Contact forces on a line: energy bounds for AABBC with masses 1 : 1 : 1

Particles on a continuous line, at zero total momentum, have H = Σpᵢ²/2mᵢ − Σgᵢⱼ δ(xᵢ − xⱼ), with ħ = 1, masses m_A = 1, m_B = 1 and m_C = 1, and couplings g_AA = −1, g_AB = 4, g_AC = 2, g_BB = 3 and g_BC = 1. Like particles are bosons. Bound the bottom E of the spectrum of AABBC, and test its stability.

Bounds given as decimals are rounded outwards (lower ones down, upper ones up), and decimal values of ε down. Percentages come from the printed numbers.

Pairs. If the kinetic energy is shared out as Σaᵢⱼpᵢⱼ², with pᵢⱼ conjugate to xᵢ − xⱼ, each attractive pair contributes at least −g²/4a. With μ the reduced mass, the naive a = 1/(8μ) drops the pairs' overall motion, and Hall and Post's a = (mᵢ + mⱼ)/(2μΣm) does not. Their optimized version also mixes spectators' momenta into each pᵢⱼ (particles are numbered alphabetically). Percentages are gaps to the best upper bound, relative to its size.
The attractive pairs AB, AC, BB and BC get a = (1/4, 1/4, 1/4, 1/4) and E ≥ 4 × (−16) + 2 × (−4) − 9 + 2 × (−1) = −83 (160%), or a = (2/5, 2/5, 2/5, 2/5) and E ≥ 4 × (−10) + 2 × (−5/2) − 45/8 + 2 × (−5/8) = −415/8 (63%). With p₁₃ = (p₁ − p₃)/2 − (3/26)p₂ − (1/52)p₄ − (1/104)p₅, p₁₅ = (p₁ − p₅)/2 + (19/166)p₂ + (15/83)(p₃ + p₄), p₃₄ = (p₃ − p₄)/2 and p₃₅ = (p₃ − p₅)/2 + (31/164)(p₁ + p₂) + (8/41)p₄, the shares can be a = (0.5863, 0.3700, 0.4241, 0.1813), rounded down, and E ≥ −40.76 (28%).

Orderings. Cut space into the orderings of the particles, and split each contact's g into shares y and y′ for the two orderings that meet there. In one ordering, give the particles numbers u that step up by y from left to right. Completing the squares |∂ᵢΨ + 2mᵢuᵢΨ|², with Σmu shifted to 0, absorbs those shares and leaves the energy ε = −2[Σmu² − (Σmu)²/Σm], so E ≥ min ε. One choice is y = g/2. Another is Barta's, 2mᵢuᵢ = −∂ᵢ ln ψ for ψ = exp(−Σκᵢⱼ|xᵢ − xⱼ|) with κ = μg, and then ε is ψ's local energy. Mirror images are counted together.
Here κ = −1/2 (AA), 2 (AB), 1 (AC), 3/2 (BB) and 1/2 (BC).
ordering | ε for y = g/2 | 2mu from ψ | its ε
AABBC | −25 | −9/2, −11/2, 2, 5, 3 | −177/4
AABCB | −67/5 | −9/2, −11/2, 2, 2, 6 | −189/4
AACBB | −53/5 | −9/2, −11/2, 1, 3, 6 | −193/4
ABABC | −298/5 | −9/2, −2, −3/2, 5, 3 | −121/4
ABACB | −208/5 | −9/2, −2, −3/2, 2, 6 | −133/4
ABBAC | −55 | −9/2, −2, 1, 5/2, 3 | −81/4
ABBCA | −152/5 | −9/2, −2, 1, 1, 9/2 | −93/4
ABCAB | −163/5 | −9/2, −2, 0, 1/2, 6 | −121/4
ABCBA | −26 | −9/2, −2, 0, 2, 9/2 | −97/4
ACABB | −40 | −9/2, −1, −7/2, 3, 6 | −157/4
ACBAB | −193/5 | −9/2, −1, −1, 1/2, 6 | −117/4
BAABC | −103/5 | −6, −1/2, −3/2, 5, 3 | −145/4
BAACB | −53/5 | −6, −1/2, −3/2, 2, 6 | −157/4
BABAC | −328/5 | −6, −1/2, 1, 5/2, 3 | −105/4
BACAB | −40 | −6, −1/2, 0, 1/2, 6 | −145/4
BBAAC | −107/5 | −6, −3, 7/2, 5/2, 3 | −145/4
Halving is limited by BABAC, where u = (0, 2, 4, 6, 7) and E ≥ −2[105 − 19²/5] = −328/5 (106%). Barta's choice is limited by AACBB, and gives E ≥ −193/4 (51%).

Best shares. Maximizing min ε, with y + y′ ≥ g at each contact, is a convex problem, whose solution is rounded here. The last column compares its multipliers with the orderings' probabilities in the best one-term trial state, each rounded so that they add up to 1.
ordering | y | ε | probability
AABBC | −0.5, 2.966, 1.5, −0.598 | −32.22 | 0.078 / 0.068
AABCB | −0.5, 3.037, 0.161, 1.598 | −32.22 | 0.047 / 0.039
AACBB | −0.5, 2.504, 0.839, 1.5 | −32.22 | 0.043 / 0.035
ABABC | 1.298, 1.034, 2.505, −0.627 | −32.21 | 0.087 / 0.090
ABACB | 1.299, 0.963, 1.301, 1.627 | −32.22 | 0.054 / 0.051
ABBAC | 1.601, 1.5, 1.495, 0.077 | −32.21 | 0.095 / 0.115
ABBCA | 1.848, 1.5, 0.104, 1.923 | −32.21 | 0.069 / 0.079
ABCAB | 1.571, 0.941, 0.699, 2.203 | −32.21 | 0.058 / 0.057
ABCBA | 1.797, 0.896, 0.896, 1.797 | −32.23 | 0.031 / 0.034
ACABB | 1.376, −0.504, 2.544, 1.5 | −32.21 | 0.060 / 0.053
ACBAB | 1.695, 0.059, 1.456, 2.152 | −32.21 | 0.066 / 0.066
BAABC | 2.702, −0.5, 2.868, −0.602 | −32.21 | 0.077 / 0.075
BAACB | 2.701, −0.5, 1.617, 1.602 | −32.22 | 0.047 / 0.042
BABAC | 2.399, 1.117, 1.132, 0.305 | −32.21 | 0.085 / 0.095
BACAB | 2.429, 0.383, 0.383, 2.429 | −32.22 | 0.026 / 0.024
BBAAC | 1.5, 2.883, −0.5, 0.624 | −32.22 | 0.077 / 0.077
So E ≥ −32.23, and with six decimals in y, E ≥ −32.21 (0.97%, 0.1 s).

Upper bounds. The state exp(−Σ c × gap between neighbours) is continuous if each rate c depends only on the two groups that the gap separates, and an ordering then has weight Π1/c, as does its mirror image.
Barta's ψ has c = 9/2 (A|ABBC), 6 (B|AABC), 3 (C|AABB), 10 (AA|BBC), 13/2 (AB|ABC), 11/2 (AC|ABB), 9 (BB|AAC) and 8 (BC|AAB), and the weighted mean of its ε gives E ≤ −31.29. Rates (4.8, 5.8, 3.3, 9.3, 7, 6.1, 8.7, 7.8) give −31.74, and a sum of six such terms gives −31.90 (6.6 s).

Result. The same method bounds the fragments, whose energies are the break-up thresholds. For the whole cluster, −32.21 ≤ E ≤ −31.90. The thresholds obey E(AABB) ≥ −24.90, E(ABBC) ≥ −17.37, E(ABB) + E(AC) ≥ −14.55 and E(AABC) ≥ −12.16, and the rest are no lower than the last, so AABBC is stable by at least 7.0.